Stretching zero-point energy of tetrachlorogermane

Consider the 4 bonds of tetrachlorogermane (SMILES [Cl][Ge]([Cl])([Cl])[Cl]), leaving out all other motion: 1, 2, 3 and 4 are Ge–Cl (2.146 Å, a = 1.49 Å⁻¹). With Δrᵢ a bond's extension and aᵢ its Morse parameter, let xᵢ = aᵢΔrᵢ ∈ ℝ, pᵢ = −i∂/∂xᵢ and yᵢ = 1 − exp(−xᵢ). Wilson's kinetic matrix and B3LYP/def2-SVP force constants, rounded and without couplings under 0.4%, give symmetric matrices g and f. In cm⁻¹, H = p·gp + y·fy, with

p·gp = 1.58(p₁² + p₂² + p₃² + p₄²) − 0.34(p₁p₂ + p₁p₃ + p₁p₄ + p₂p₃ + p₂p₄ + p₃p₄),
y·fy = 30400(y₁² + y₂² + y₃² + y₄²) + 1900(y₁y₂ + y₁y₃ + y₁y₄ + y₂y₃ + y₂y₄ + y₃y₄).

Bound its lowest eigenvalue E. All claims are about this model, not about experiment.

Bounds, including any figure marked "at least" or "at most", are rounded outwards (lower ones down, upper ones up); within lower bounds, ε and d·η/2 are rounded up, and the bonds' energies down, while the full N is shrunk slightly. The percentages below come from the printed numbers.

Uncoupled, each bond would be a Morse oscillator with energy √(gᵢᵢfᵢᵢ) − gᵢᵢ/4, in all 4·218.767 = 875.068. Since |2gᵢⱼpᵢpⱼ| ≤ ε(gᵢᵢpᵢ² + gⱼⱼpⱼ²) for ε = |gᵢⱼ|/√(gᵢᵢgⱼⱼ), and likewise for f, paying for the cross terms leaves the shares (0.676, 0.676, 0.676, 0.676) of the gᵢᵢ and (0.904, 0.904, 0.904, 0.904) of the fᵢᵢ. So E ≥ 4·171.05 = 684.2, and with one quantum in bond 1 the next level is at least 1024.72.

Completing a square with any vector field F(x) gives p·gp ≥ div F − F·g⁻¹F. Take F = N(y − η) for a matrix N with diagonal d, so that div F = Σdᵢ(1 − yᵢ), and put η = f⁻¹d/2. What remains is a quadratic form, and

E ≥ tr N − d·η/2 whenever f − Nᵀg⁻¹N ⪰ 0.

For N = diag(188.6, 188.6, 188.6, 188.6) that matrix has the pivots 6840, 6090, 4570, 28.1, and E ≥ 754.4 − 1.07. The choice N = √(gf) makes the matrix vanish. Its trace is half the sum of the harmonic frequencies 377.2, 454.0, 454.0, 454.0, which before their rounding is at least 869.6761. It has d = (217.42, 217.42, 217.42, 217.42) and η = (0.00327, 0.00327, 0.00327, 0.00327), whose unrounded values give d·η/2 ≤ 1.4217. A rounded version that passes the test exactly is N = [217.41, −9.6, −9.6, −9.6; −9.6, 217.41, −9.6, −9.6; −9.6, −9.6, 217.41, −9.6; −9.6, −9.6, −9.6, 217.41], which gives 868.218.

From above, take the product of exp(−bᵢ(1 − mᵢ)xᵢ + bᵢyᵢ), with b = (138.7, 138.7, 138.7, 138.7) and means ⟨y⟩ = m = (0.0033, 0.0033, 0.0033, 0.0033). Its energy is 436.85 (kinetic) + 436.91 (variances) + 1.45 (m·fm). Ritz's method multiplies it by polynomials in y. Each distance below is to the best opposite bound, 868.263524 or 868.263587, relative to the anharmonic correction 1.4217.

method | bound | distance | time
N diagonal | ≥ 753.33 | 8080% | 20 ms
N full (16 entries) | ≥ 868.2544 | 0.65% | 2 ms
degree 0 (1 function) | ≤ 875.3 | 495% | 20 ms
degree 2 (15 functions) | ≤ 868.42 | 11% | 30 ms
degree 4 (70 functions) | ≤ 868.2674 | 0.27% | 30 ms
degree 6 (210 functions) | ≤ 868.26369 | 0.012% | 60 ms
degree 8 (495 functions) | ≤ 868.263587 | 0.0044% | 40 ms

Temple's inequality, with the variance 0.009798 at degree 8 and the next level's bound 1024.72, gives E ≥ 868.263524. That beats the full N. So 868.263524 ≤ E ≤ 868.263587 for tetrachlorogermane, and the uncoupled value is too high by at least 6.8.

Relative to the diagonal, bonds 1 and 2 are coupled by −0.108 in g and 0.031 in f, and their y's have correlation −0.071 in the Ritz state. Ignoring it in every pair costs at most 120 from below (N diagonal) and at most 7.1 from above (a product).

Gaps and ratios use the printed bounds unless stated. Intermediate decimals and uncertified values are each rounded from full precision. The final lower bound is from Temple's inequality. The rounded N that is printed proves less.